A sum of squares for the Hubbard model on an open ladder of three rungs

The operator cᵢσ removes an electron of spin σ, with nᵢσ = c†ᵢσcᵢσ and nᵢ = nᵢ↑ + nᵢ↓. Summing over both spins, over all sites and over the bonds 1–2, 1–3, 2–4, 3–4, 3–5, 4–6, 5–6, H = −Σ t(c†ᵢσcⱼσ + h.c.) + Σ U nᵢ↑nᵢ↓. There are N particles. Enclose the lowest eigenvalue E₀ for
  (a) t = 1; U = 2; N = 2
  (b) t = 1 on 1–2, 3–4, 5–6 and 2 elsewhere; U = −4; N = 6

Bounds are rounded outwards (lower ones down, upper ones up). Unless stated otherwise, percentages come from the rounded numbers as printed.

(a) The aim is to write the energy as a constant plus squares A†A, whose means cannot be negative. H is unchanged by complex conjugation, ↑ ↔ ↓ and the site permutations (1 5)(2 6) and (1 2)(3 4)(5 6). Average the ground state over the group that these generate, and write ≃ between operators that then have equal means. Then H ≃ −8c†₁↑c₂↑ − 16c†₁↑c₃↑ − 4c†₃↑c₄↑ + 8n₁↑n₁↓ + 4n₃↑n₃↓. Take
  A₁ = n₄↓ − c†₄↓c₃↓ (a G condition, as squares of one-body operators are called)
    A₁†A₁ = n₃↓ + n₄↓ − n₃↓n₄↓ − (c†₃↓c₄↓ + h.c.) ≃ 2n₃↑ − 2c†₃↑c₄↑ − n₃↑n₄↑
  A₂ = 7n₅↑ − 5c†₅↑c₃↑ (a G condition)
    A₂†A₂ = 25n₃↑ + 49n₅↑ − 25n₃↑n₅↑ − (35c†₃↑c₅↑ + h.c.) ≃ 49n₁↑ + 25n₃↑ − 70c†₁↑c₃↑ − 25n₁↑n₃↑
  A₃ = n₆↑ − c†₆↑c₅↑ (a G condition)
    A₃†A₃ = n₅↑ + n₆↑ − n₅↑n₆↑ − (c†₅↑c₆↑ + h.c.) ≃ 2n₁↑ − 2c†₁↑c₂↑ − n₁↑n₂↑
  (Σn − 2) ≃ −2 + 8n₁↑ + 4n₃↑, whose mean is 0
Let W = 96A₁†A₁ + 11A₂†A₂ + 192A₃†A₃ − 117(Σn − 2), and compare it with the energy term by term:
operator | coefficient in W | in 48H
c†₁↑c₂↑ | 192·(−2) = −384 | −384
c†₁↑c₃↑ | 11·(−70) = −770 | −768
c†₃↑c₄↑ | 96·(−2) = −192 | −192
n₁↑n₁↓ | 0 | 384
n₃↑n₃↓ | 0 | 192
n₃↑ | 96·2 + 11·25 − 117·4 = −1 | 0
n₃↑n₄↑ | 96·(−1) = −96 | 0
n₁↑ | 11·49 + 192·2 − 117·8 = −13 | 0
n₁↑n₃↑ | 11·(−25) = −275 | 0
n₁↑n₂↑ | 192·(−1) = −192 | 0
1 | −117·(−2) = 234 | 0
So 48H ≃ W − 234 + 13n₁↑ + n₃↑ + 2c†₁↑c₃↑ + 384n₁↑n₁↓ + 192n₁↑n₂↑ + 275n₁↑n₃↑ + 192n₃↑n₃↓ + 96n₃↑n₄↑. As ⟨W⟩ ≥ 0 and products of n's have means in [0, 1] and the other terms in [−½, ½], E₀ ≥ (−234 − 1)/48 = −235/48 ≥ −4.8959.

For an upper bound, fill the orbital (3, 3, 4, 4, 3, 3) with both spins. Then γᵢⱼ = ⟨c†ᵢcⱼ⟩ for one spin is the sum of vᵢvⱼ/|v|² over the orbitals v, so γ₁₁ = γ₂₂ = γ₅₅ = γ₆₆ = γ₁₂ = γ₅₆ = 9/68, γ₃₃ = γ₄₄ = γ₃₄ = 4/17, γ₁₃ = γ₂₄ = γ₃₅ = γ₄₆ = 3/17. By Wick's theorem, ⟨nᵢnⱼ⟩ = γᵢᵢγⱼⱼ − γᵢⱼ², without the last term for opposite spins, so ⟨n₁↑n₁↓⟩ = ⟨n₂↑n₂↓⟩ = ⟨n₅↑n₅↓⟩ = ⟨n₆↑n₆↓⟩ = 81/4624, ⟨n₃↑n₃↓⟩ = ⟨n₄↑n₄↓⟩ = 16/289. This gives −8·(9/68) − 16·(3/17) − 4·(4/17) = −82/17 from the hopping and 8·(81/4624) + 4·(16/289) = 209/578 from the interaction. So ⟨H⟩ = −2579/578 ≤ −4.4619.

Hence −4.8959 ≤ E₀ ≤ −4.4619, a gap of 9.0% of the energy that the trial state gains by hopping (4.824). Numerically (uncertified) E₀ ≈ −4.5500, so the lower bound has 80% of the slack. Of the unrounded lower bound's slack in the ground state, in shares rounded to add up, the squares in turn hold 6%, 12%, 3%, and the leftover terms 79%.

(b) Average as before. Then H ≃ −8c†₁↑c₂↑ − 32c†₁↑c₃↑ − 4c†₃↑c₄↑ − 16n₁↑n₁↓ − 8n₃↑n₃↓. Take
  A₁ = 6c₁↑ − 14c₃↑ + 7c₅↑ + 6n₃↓c₃↑ − 4n₆↓c₆↑
    A₁†A₁ = 36n₁↑ + 196n₃↑ + 49n₅↑ − 132n₃↑n₃↓ + 16n₆↑n₆↓ − (84c†₁↑c₃↑ − 42c†₁↑c₅↑ + 98c†₃↑c₅↑ − 36n₃↓c†₁↑c₃↑ − 42n₃↓c†₃↑c₅↑ + 24n₆↓c†₁↑c₆↑ − 56n₆↓c†₃↑c₆↑ + 28n₆↓c†₅↑c₆↑ + 24n₃↓n₆↓c†₃↑c₆↑ + h.c.) ≃ 85n₁↑ + 196n₃↑ − 364c†₁↑c₃↑ + 84c†₁↑c₅↑ + 16n₁↑n₁↓ − 132n₃↑n₃↓ − 56n₁↑c†₁↓c₂↓ + 112n₁↑c†₁↓c₄↓ − 48n₁↑c†₁↓c₆↓ + 156n₃↑c†₁↓c₃↓ − 48n₁↑n₄↑c†₁↓c₄↓
  A₂ = c₃↑ − 3c₄↑ − 2c₅↑ + 7c₆↑ − 5n₆↓c₆↑
    A₂†A₂ = n₃↑ + 9n₄↑ + 4n₅↑ + 49n₆↑ − 45n₆↑n₆↓ − (3c†₃↑c₄↑ + 2c†₃↑c₅↑ − 7c†₃↑c₆↑ − 6c†₄↑c₅↑ + 21c†₄↑c₆↑ + 14c†₅↑c₆↑ + 5n₆↓c†₃↑c₆↑ − 15n₆↓c†₄↑c₆↑ − 10n₆↓c†₅↑c₆↑ + h.c.) ≃ 53n₁↑ + 10n₃↑ − 28c†₁↑c₂↑ − 46c†₁↑c₃↑ + 26c†₁↑c₄↑ − 6c†₃↑c₄↑ − 45n₁↑n₁↓ + 20n₁↑c†₁↓c₂↓ + 30n₁↑c†₁↓c₃↓ − 10n₁↑c†₁↓c₄↓
  A₃ = 8c†₃↑ + 5c†₄↑ + 6c†₅↑ + 6c†₆↑ + 10n₅↓c†₅↑
    A₃†A₃ = 161 − 64n₃↑ − 25n₄↑ − 36n₅↑ + 220n₅↓ − 36n₆↑ − 220n₅↑n₅↓ − (40c†₃↑c₄↑ + 48c†₃↑c₅↑ + 48c†₃↑c₆↑ + 30c†₄↑c₅↑ + 30c†₄↑c₆↑ + 36c†₅↑c₆↑ + 80n₅↓c†₃↑c₅↑ + 50n₅↓c†₄↑c₅↑ + 60n₅↓c†₅↑c₆↑ + h.c.) ≃ 161 + 148n₁↑ − 89n₃↑ − 72c†₁↑c₂↑ − 156c†₁↑c₃↑ − 156c†₁↑c₄↑ − 80c†₃↑c₄↑ − 220n₁↑n₁↓ − 120n₁↑c†₁↓c₂↓ − 160n₁↑c†₁↓c₃↓ − 100n₁↑c†₁↓c₄↓
  A₄ = 6c†₂↑ + 6c†₄↑ + 7c†₆↑ + 6n₄↓c†₄↑ − 4n₅↓c†₅↑
    A₄†A₄ = 121 − 36n₂↑ − 36n₄↑ + 108n₄↓ + 16n₅↓ − 49n₆↑ − 108n₄↑n₄↓ − 16n₅↑n₅↓ − (36c†₂↑c₄↑ + 42c†₂↑c₆↑ + 42c†₄↑c₆↑ + 36n₄↓c†₂↑c₄↑ + 42n₄↓c†₄↑c₆↑ − 24n₅↓c†₂↑c₅↑ − 24n₅↓c†₄↑c₅↑ − 28n₅↓c†₅↑c₆↑ − 24n₄↓n₅↓c†₄↑c₅↑ + h.c.) ≃ 121 − 69n₁↑ + 72n₃↑ − 156c†₁↑c₃↑ − 84c†₁↑c₅↑ − 16n₁↑n₁↓ − 108n₃↑n₃↓ + 56n₁↑c†₁↓c₂↓ + 48n₁↑c†₁↓c₄↓ + 48n₁↑c†₁↓c₆↓ − 156n₃↑c†₁↓c₃↓ + 48n₁↑n₄↑c†₁↓c₄↓
  (Σn − 6) ≃ −6 + 8n₁↑ + 4n₃↑, whose mean is 0
Let W = A₁†A₁ + 6A₂†A₂ + A₃†A₃ + A₄†A₄ − 60(Σn − 6):
operator | in W | in 30H
c†₁↑c₂↑ | 6·(−28) − 72 = −240 | −240
c†₁↑c₃↑ | −364 + 6·(−46) − 156 − 156 = −952 | −960
c†₃↑c₄↑ | 6·(−6) − 80 = −116 | −120
n₁↑n₁↓ | 16 + 6·(−45) − 220 − 16 = −490 | −480
n₃↑n₃↓ | −132 − 108 = −240 | −240
n₁↑ | 85 + 6·53 + 148 − 69 − 60·8 = 2 | 0
c†₁↑c₅↑ | 84 − 84 = 0 | 0
n₃↑c†₁↓c₃↓ | 156 − 156 = 0 | 0
n₁↑c†₁↓c₆↓ | −48 + 48 = 0 | 0
n₃↑ | 196 + 6·10 − 89 + 72 − 60·4 = −1 | 0
n₁↑c†₁↓c₄↓ | 112 + 6·(−10) − 100 + 48 = 0 | 0
n₁↑c†₁↓c₂↓ | −56 + 6·20 − 120 + 56 = 0 | 0
n₁↑n₄↑c†₁↓c₄↓ | −48 + 48 = 0 | 0
c†₁↑c₄↑ | 6·26 − 156 = 0 | 0
n₁↑c†₁↓c₃↓ | 6·30 − 160 = 20 | 0
1 | 161 + 121 − 60·(−6) = 642 | 0
So 30H ≃ W − 642 − 2n₁↑ + n₃↑ − 8c†₁↑c₃↑ − 4c†₃↑c₄↑ + 10n₁↑n₁↓ − 20n₁↑c†₁↓c₃↓. Thus E₀ ≥ (−642 − 2 − 4 − 2 − 10)/30 = −22.

For an upper bound, fill the orthogonal orbitals (1, 0, 1, 0, 1, 0), (0, 1, 0, 2, 0, 1) and (−3, −1, 0, 0, 3, 1) with both spins. Then γ₁₁ = γ₅₅ = 47/60, γ₂₂ = γ₆₆ = 13/60, γ₃₃ = γ₁₃ = γ₂₄ = γ₃₅ = γ₄₆ = 1/3, γ₄₄ = 2/3, γ₁₂ = γ₅₆ = 3/20, γ₃₄ = 0. By Wick's theorem, ⟨n₁↑n₁↓⟩ = ⟨n₅↑n₅↓⟩ = 2209/3600, ⟨n₂↑n₂↓⟩ = ⟨n₆↑n₆↓⟩ = 169/3600, ⟨n₃↑n₃↓⟩ = 1/9, ⟨n₄↑n₄↓⟩ = 4/9. This gives −8·(3/20) − 32·(1/3) = −178/15 from the hopping and −8·(2209/3600) − 8·(169/3600) − 4·(1/9) − 4·(4/9) = −563/75 from the interaction. So ⟨H⟩ = −1453/75 ≤ −19.3733.

Hence −22 ≤ E₀ ≤ −19.3733, a gap of 22% of the energy that the trial state gains by hopping (11.867). Numerically E₀ ≈ −20.4132, so the lower bound has 60% of the slack.